Testing the textbook uncertainty estimate for a three-term power-law potential in three dimensions

(a) A particle in three dimensions has H = −∇² + V with V = r³ − 2r − 6/r (ħ²/2m = 1). E₀ is its lowest energy. The kinetic energy here is at least (9/4)/⟨r²⟩. Let C be the minimum over s > 0 of F = 9/(4s²) + V(s). Prove or refute the claim E₀ ≥ C.
(b) E₀ is its lowest energy with angular momentum ℓ = 1. The kinetic energy here is at least (25/4)/⟨r²⟩. Let C be the minimum over s > 0 of F = 25/(4s²) + V(s). The rest is as in (a).
(c) E₀ is its lowest energy with angular momentum ℓ = 3. The kinetic energy here is at least (81/4)/⟨r²⟩. Let C be the minimum over s > 0 of F = 81/(4s²) + V(s). The rest is as in (a).

Bounds, including those on C, are rounded outwards (lower ones down, upper ones up). Gaps and percentages come from the rounded numbers as printed.

(a) The ground state has no node, so work among radial states. Here ∇²ψ = ψ″ + 2ψ′/r, with weight r².

Jensen's inequality would settle it if V were convex in r², but −6/r is concave in it. Here F = s³ − 2s − 6/s + 9/(4s²), and
  s²(F + 41/8) = s⁵ − 2s³ + 41s²/8 − 6s + 9/4 = 4(s − 3/4)² + s³(s − 1)² + 2s²(s − 3/4)² ≥ 0
while F(3/4) = 27/64 − 3/2 − 8 + 4 = −325/64 < −5.078. So C is at most that, and at least −41/8 = −5.125.

The state ψ = e^(−ar) has ⟨rⁿ⁺¹⟩/⟨rⁿ⟩ = (n + 3)/(2a), and kinetic energy a². So ⟨H⟩ = a² + 15/(2a³) − 3/a − 6a, which has a minimum near a = 2.97, and a = 3 gives E₀ ≤ 9 + 5/18 − 1 − 18 = −175/18 < −9.722. That is less than C, so the claim is false.

A valid lower bound. For real W(r), integrating ‖ψ′ + Wψ‖² by parts gives H = A†A + U, with A = d/dr + W and U = V + div W − W², where div W = W′ + 2W/r (it is enough to treat ψ that vanish near r = 0). As A†A ≥ 0, E₀ ≥ inf U, and a number lies under U if the difference can be written with no negative term. With W = b + a/r, U = r³ − 2r − b² + (−2ab + 2b − 6)/r + (a − a²)/r², and inf U is largest near a = 0.0126 and b = 2.92. For W = 117/40 + 1/(80r),
  div W = 117/(20r) + 1/(80r²) and W² = 13689/1600 + 117/(1600r) + 1/(6400r²)
  U = r³ − 2r − 13689/1600 − 357/(1600r) + 79/(6400r²)
  r²(U + 397/40) = r⁵ − 2r³ + 2191r²/1600 − 357r/1600 + 79/6400 = (r − 1/10)²[(r − 3/4)²(r + 17/10) + 7r/400 + 3/2000] + (1/64)(r − 19/50)² + 51/100000 ≥ 0
so E₀ ≥ −397/40 = −9.925.

So −9.925 ≤ E₀ ≤ −9.722, a gap of 2.3% of the kinetic energy (8.79). Numerically (uncertified) E₀ ≈ −9.7297. On the same scale the lower bound misses it by 2.2%, and the upper by 0.088%. C ≈ −5.0808 lies above the numerical E₀ by 53% of that scale.

(b) Writing ψ = rYf(r), with Y a spherical harmonic, makes f a radial function in 5 dimensions, with ∇²f = f″ + 4f′/r and weight r⁴.

Jensen's inequality would settle it if V were convex in r², but −6/r is concave in it. Here F = s³ − 2s − 6/s + 25/(4s²), and
  s²(F + 11/8) = s⁵ − 2s³ + 11s²/8 − 6s + 25/4 = (s − 5/4)²(s³ + 5s²/2 + 43s/16 + 4831/1280) + (529/1280)(s − 85/92)² ≥ 0
while F(5/4) = 125/64 − 5/2 − 24/5 + 4 = −431/320 < −1.34. So C is at most that, and at least −11/8 > −1.38.

The state f = e^(−a²r²/2) has ⟨rⁿ⁺²⟩/⟨rⁿ⟩ = (n + 5)/(2a²) and ⟨r⟩ = 8/(3√π·a), and kinetic energy 5a²/2. So ⟨H⟩ = 5a²/2 + 8/(√π·a³) − 16/(3√π·a) − 8a/√π, which has a minimum near a = 1.36, and a = 4/3 gives E₀ ≤ 40/9 + 27/(8√π) − 4/√π − 32/(3√π) < −1.92. That is less than C, so the claim is false.

A valid lower bound. For real W(r), integrating ‖f′ + Wf‖² by parts gives H = A†A + U, with A = d/dr + W and U = V + div W − W², where div W = W′ + 4W/r (it is enough to treat f that vanish near r = 0). With W = a, U = r³ − 2r − a² + (4a − 6)/r, and inf U is largest near a = 1.89. For W = 2,
  div W = 8/r and W² = 4
  U = r³ − 2r − 4 + 2/r
  r(U + 46/15) = r⁴ − 2r² − 14r/15 + 2 = (r² − 6/5)² + (2/5)(r − 7/6)² + 7/450 ≥ 0
so E₀ ≥ −46/15 > −3.07.

So −3.07 ≤ E₀ ≤ −1.92, a gap of 24% of the kinetic energy (4.82). Numerically (uncertified) E₀ ≈ −2.019. On the same scale the lower bound misses it by 22%, and the upper by 2.1%. C ≈ −1.347 lies above the numerical E₀ by 14% of that scale.

(c) Writing ψ = r³Yf(r), with Y a spherical harmonic, makes f a radial function in 9 dimensions, with ∇²f = f″ + 8f′/r and weight r⁸.

Jensen's inequality would settle it if V were convex in r², but −6/r is concave in it. Here F = s³ − 2s − 6/s + 81/(4s²), and
  s²(F − 249/50) = s⁵ − 2s³ − 249s²/50 − 6s + 81/4 = (s − 5/3)²(s³ + 10s²/3 + 19s/3 + 349/2550) + (77284/11475)(s − 955/556)² ≥ 0
while F(5/3) = 125/27 − 10/3 − 18/5 + 729/100 = 13463/2700 < 4.987. So C is at most that, and at least 249/50 = 4.98.

For real W(r), integrating ‖f′ + Wf‖² by parts gives H = A†A + U, with A = d/dr + W and U = V + div W − W², where div W = W′ + 8W/r (it is enough to treat f that vanish near r = 0). With W = kr + b + a/r, U = r³ − k²r² − (2bk + 2)r − 2ak − b² + 9k + (−2ab + 8b − 6)/r + (7a − a²)/r², and inf U is largest near a = 1.11, b = −1.45 and k = 2.12. For W = 25r/12 − 4/3 + 1/r,
  div W = 75/4 − 32/(3r) + 7/r² and W² = 625r²/144 − 50r/9 + 107/18 − 8/(3r) + 1/r²
  U = r³ − 625r²/144 + 32r/9 + 461/36 − 14/r + 6/r²
  r²(U − 5) = r⁵ − 625r⁴/144 + 32r³/9 + 281r²/36 − 14r + 6 = (r − 1)²[r(r − 2)² + (239/144)(r − 441/239)² + 309/1912] + (1/12)(r − 3/2)² ≥ 0
so E₀ ≥ 5. That exceeds C, so the claim is true here.

Upper bound. The mean energy of any trial state is at least E₀. The state f = e^(−a²r²/2) has ⟨rⁿ⁺²⟩/⟨rⁿ⟩ = (n + 9)/(2a²) and ⟨r⟩ = 128/(35√π·a), and kinetic energy 9a²/2. So ⟨H⟩ = 9a²/2 + 128/(7√π·a³) − 256/(35√π·a) − 192a/(35√π), which has a minimum near a = 1.29, and a = 13/10 gives E₀ ≤ 1521/200 + 128000/(15379√π) − 512/(91√π) − 1248/(175√π) < 5.103.

So 5.000 ≤ E₀ ≤ 5.103, a gap of 1.4% of the kinetic energy (7.53). Numerically (uncertified) E₀ ≈ 5.0979. On the same scale the lower bound misses it by 1.3%, and the upper by 0.068%. C ≈ 4.9849 lies below the numerical E₀ by 1.5% of that scale.